LiHe₃⁸⁺ as a flat trigonal pyramid: a lower bound from the local energy, built term by term

An electron moves around these fixed nuclei, with positions (x, y, z) in bohr:
  1: charge 3 at (0, 0, 0.075)
  2: charge 2 at (0.368, 0, −0.085)
  3: charge 2 at (−0.184, 0.319, −0.085)
  4: charge 2 at (−0.184, −0.319, −0.085)
E is the ground-state energy. In atomic units, without the constant repulsion between the nuclei, H = −∇²/2 + V, where V is the sum over the nuclei of −(charge)/(distance from the nucleus). Write Δ for ∇².
A variational calculation with many Gaussians gives E ≈ −18.15 (computed). The task is to prove a lower bound without a basis set.

Terms that are alike share a coefficient, and are written as sums:
  Σ is over all the nuclei
  Σ_A is over nucleus 1
  Σ_B is over nuclei 2, 3 and 4
  Σ_K is over the pairs (1, 2), (1, 3) and (1, 4), 0.40 apart
Inside a sum, a is the electron's distance from the first nucleus and b from the second. So |∇a| = 1 and Δa = 2/a, and c = ∇a·∇b is the cosine of the angle between the directions to the two nuclei. Also r² = x² + y² + z².

The local energy of φ = exp(−S) is
  W = Hφ/φ = V + ΔS/2 − |∇S|²/2.
For any state ψ, integration by parts gives ⟨ψ|H − W|ψ⟩ = ∫|∇ψ − ψ∇φ/φ|²/2 ≥ 0, so E ≥ inf W (Barta's inequality). Here S must be finite inside the region. It may have cusps, but no kink across a surface, which would add a delta function to W. W is concave in the coefficients of S, so optimizing them is a convex problem with one constraint for each configuration, and only a few constraints are active. Adding a multiple of f to S changes W at the rate Δf/2 − ∇S·∇f. It can raise the best bound by at most its coefficient times the sum of these rates, weighted by the active constraints' Lagrange multipliers. Limits are for ε → 0⁺. Where W diverges, the constraint is that its leading coefficient is not negative, and the rates are those of that coefficient. The rates use the printed coefficients. Multipliers and optimized values are only computed. The multipliers add up to 1, apart from those where W diverges, and negligible ones are left out. “Proved” means that W ≥ the bound was verified for all configurations by interval arithmetic on boxes, with 1/r as a coordinate far away, and with each pole bounded through its coefficient. Proved bounds are rounded down, and the gaps and their percentages come from the bounds and E as printed.

Start with S = α Σ_A(a) + β Σ_B(a), a product of orbitals on all the nuclei. W's poles at the nuclei must not be negative, so α ≥ 3 and β ≥ 2. But far away all the ∇a are parallel, so |∇S|² tends to at least 81, and the best bound is only −81/2. S needs each cusp only near its own nucleus.

Each new term comes from a scan of simple ones, with additive constants sized from the variational calculation. Every candidate in turn is added, with all the coefficients roughly optimized, and one is picked by how close its bound comes to the computed E, with a penalty for a long formula. The other candidates shown are sampled afterwards, favouring those that gain, but leaving out any that beat it or nearly tie. Pairs of the candidates shown are tried too, though some may be skipped. A pair is kept only if it looks clearly better than those tried that include the term picked and have no tiny coefficient. The search also tries dropping a term that it added earlier. These tries are reported only when they are adopted.

Round 1. About 140 candidates are tried for a term γf, including these:
  f = z/(0.03 + r²), Δf = 8r²z/(0.03 + r²)³ − 10z/(0.03 + r²)².
  f = ln(Σ(exp(−4a))), for which, with m for the sum, ∇m = Σ((−4 exp(−4a))∇a), Δm = Σ((16 − 8/a) exp(−4a)) and Δf = Δm/m − |∇m|²/m².
  f = Σ_A(a²/(1 + a)), Δf = Σ_A(6/(1 + a) − 6a/(1 + a)² + 2a²/(1 + a)³).
  f = ln(Σ(1/(0.5 + a²))), for which, with m for the sum, ∇m = Σ((−2a/(0.5 + a²)²)∇a), Δm = Σ(8a²/(0.5 + a²)³ − 6/(0.5 + a²)²) and Δf = Δm/m − |∇m|²/m².
  f = ln(2 Σ_A(exp(−4a)) + Σ_B(exp(−4a))).
With all the coefficients optimized again:
  f | best γ | bound
  z/(0.03 + r²) | no gain (meaning under about 1% of what is left to gain)
  ln(Σ(exp(−4a))) | −0.54 | −18.9
  Σ_A(a²/(1 + a)) | −3.9 | −26.5
  ln(Σ(1/(0.5 + a²))) | no gain
  ln(2 Σ_A(exp(−4a)) + Σ_B(exp(−4a))) | −0.59 | −18.7
Keep ln(2 Σ_A(exp(−4a)) + Σ_B(exp(−4a))), so that S = α Σ_A(a) + β Σ_B(a) + γ ln(2 Σ_A(exp(−4a)) + Σ_B(exp(−4a))).
With γ = −0.59, β = 0.52 and α = 1.3, E ≥ −18.68 is proved, which leaves a gap of 0.53 to the computed E.
At the optimum, the active constraints are:
  (1) (0.23, 0, 0.17), 0.25 from nucleus 1: multiplier 0.73
  (2) (0.14, 0.25, 0.06), 0.29 from nucleus 1: multiplier 0.2
  (3) (0.43, 0, −0.09), 0.062 from nucleus 2: multiplier 0.07

Round 2. About 110 candidates are tried for a term δf, including these:
  f = Σ_K(ln(a + b)), Δf = Σ_K(2/(a(a + b)) + 2/(b(a + b)) − 2(1 + c)/(a + b)²).
  f = Σ_K(a/(1 + b)), Δf = Σ_K(2/(a(1 + b)) − 2a/(b(1 + b)²) − 2c/(1 + b)² + 2a/(1 + b)³).
  f = ln(Σ(a)), for which, with m for the sum, ∇m = Σ((1)∇a), Δm = Σ(2/a) and Δf = Δm/m − |∇m|²/m².
  f = ln(0.03 + r²), Δf = 6/(0.03 + r²) − 4r²/(0.03 + r²)².
One more from the sample is left out, because its weighted sum of rates is unreliable.
With all the coefficients optimized again:
  f | rates at (1), (2), (3) | weighted sum | best δ | bound
  Σ_K(ln(a + b)) | −6.2, −7.4, −3.9 | −6.3 | −0.048 | −18.44
  Σ_K(a/(1 + b)) | 0.13, −1.0, −10 | −0.81 | −0.44 | −18.44
  ln(Σ(a)) | −1.5, −1.2, −0.64 | −1.4 | −0.24 | −18.36
  ln(0.03 + r²) | −6.5, −6.4, −14 | −7.0 | −0.019 | −18.56
Keep ln(Σ(a)), so that S = α Σ_A(a) + β Σ_B(a) + γ ln(2 Σ_A(exp(−4a)) + Σ_B(exp(−4a))) + δ ln(Σ(a)).
With δ = −0.24, γ = −0.586, β = 0.69 and α = 1.41, E ≥ −18.38 is proved, which leaves a gap of 0.23.
At the optimum, the active constraints are:
  (1) (0.05, 0.07, −0.11), 0.20 from nucleus 1: multiplier 0.37
  (2) (0.55, 0, −0.09), 0.18 from nucleus 2: multiplier 0.29
  (3) (0.235, 0.001, 0.205), 0.27 from nucleus 1: multiplier 0.28
  (4) (0, 0, 0.19), 0.12 from nucleus 1: multiplier 0.06

Round 3. About 110 candidates are tried for a term ηf, including these:
  f = ln(Σ(1/(0.5 + a)⁴)), for which, with m for the sum, ∇m = Σ((−4/(0.5 + a)⁵)∇a), Δm = Σ(20/(0.5 + a)⁶ − 8/(a(0.5 + a)⁵)) and Δf = Δm/m − |∇m|²/m².
  f = Σ_K(ln(0.3 + (a − b)²)), Δf = Σ_K(4(a − b)/(a(0.3 + (a − b)²)) − 4(a − b)/(b(0.3 + (a − b)²)) + 4(1 − c)/(0.3 + (a − b)²) + 8(a − b)²(c − 1)/(0.3 + (a − b)²)²).
  f = ln(0.7 Σ_A(exp(−3a)) + Σ_B(exp(−3a))).
  f = ln(0.5 Σ_A(exp(−2.5a)) + Σ_B(exp(−2.5a))).
  f = Σ_A(√(0.1 + a²)), Δf = Σ_A(3/√(0.1 + a²) − a²/((0.1 + a²)√(0.1 + a²))).
  f = Σ_A(√(0.3 + a²)), Δf = Σ_A(3/√(0.3 + a²) − a²/((0.3 + a²)√(0.3 + a²))).
With all the coefficients optimized again:
  f | rates at (1), (2), (3), (4) | weighted sum | best η | bound
  ln(Σ(1/(0.5 + a)⁴)) | 0.77, 6.1, 7.5, −11 | 3.5 | 0.013 | −18.333
  Σ_K(ln(0.3 + (a − b)²)) | 14, −5.6, 2.4, −21 | 3.0 | 0.031 | −18.309
  ln(0.7 Σ_A(exp(−3a)) + Σ_B(exp(−3a))) | −3.3, 3.3, 2.4, −2.6 | 0.25 | 0.023 | −18.362
  ln(0.5 Σ_A(exp(−2.5a)) + Σ_B(exp(−2.5a))) | −3.2, 3.1, 1.9, −0.88 | 0.19 | no gain
  Σ_A(√(0.1 + a²)) | 2.1, −2.8, 0.51, 2.8 | 0.28 | 0.051 | −18.353
  Σ_A(√(0.3 + a²)) | 1.5, −2.2, 0.53, 1.8 | 0.17 | 0.10 | −18.352
Keep Σ_K(ln(0.3 + (a − b)²)), so that S = α Σ_A(a) + β Σ_B(a) + γ ln(2 Σ_A(exp(−4a)) + Σ_B(exp(−4a))) + δ ln(Σ(a)) + η Σ_K(ln(0.3 + (a − b)²)).
With η = 0.03, δ = −0.26, γ = −0.63, β = 0.624 and α = 1.45, E ≥ −18.317 is proved, which leaves a gap of 0.17.

So far, S = 1.45 Σ_A(a) + 0.624 Σ_B(a) − 0.63 ln(2 Σ_A(exp(−4a)) + Σ_B(exp(−4a))) − 0.26 ln(Σ(a)) + 0.03 Σ_K(ln(0.3 + (a − b)²))
gives E ≥ −18.317. The gap is 0.92% of the binding energy, −E.

The search went further. Those steps are left out, as each gained little or was not proved, but they did lead to a better bound. The best one proved is E ≥ −18.296, which leaves a gap of 0.15, and comes from
  S = 1.235 Σ_A(a) + 0.71 Σ_B(a) − 0.645 ln(2 Σ_A(exp(−4a)) + Σ_B(exp(−4a))) − 0.18 ln(Σ(a)) + 0.05 Σ_K(ln(0.3 + (a − b)²)) − 0.2 Σ_K(b/(1 + a)).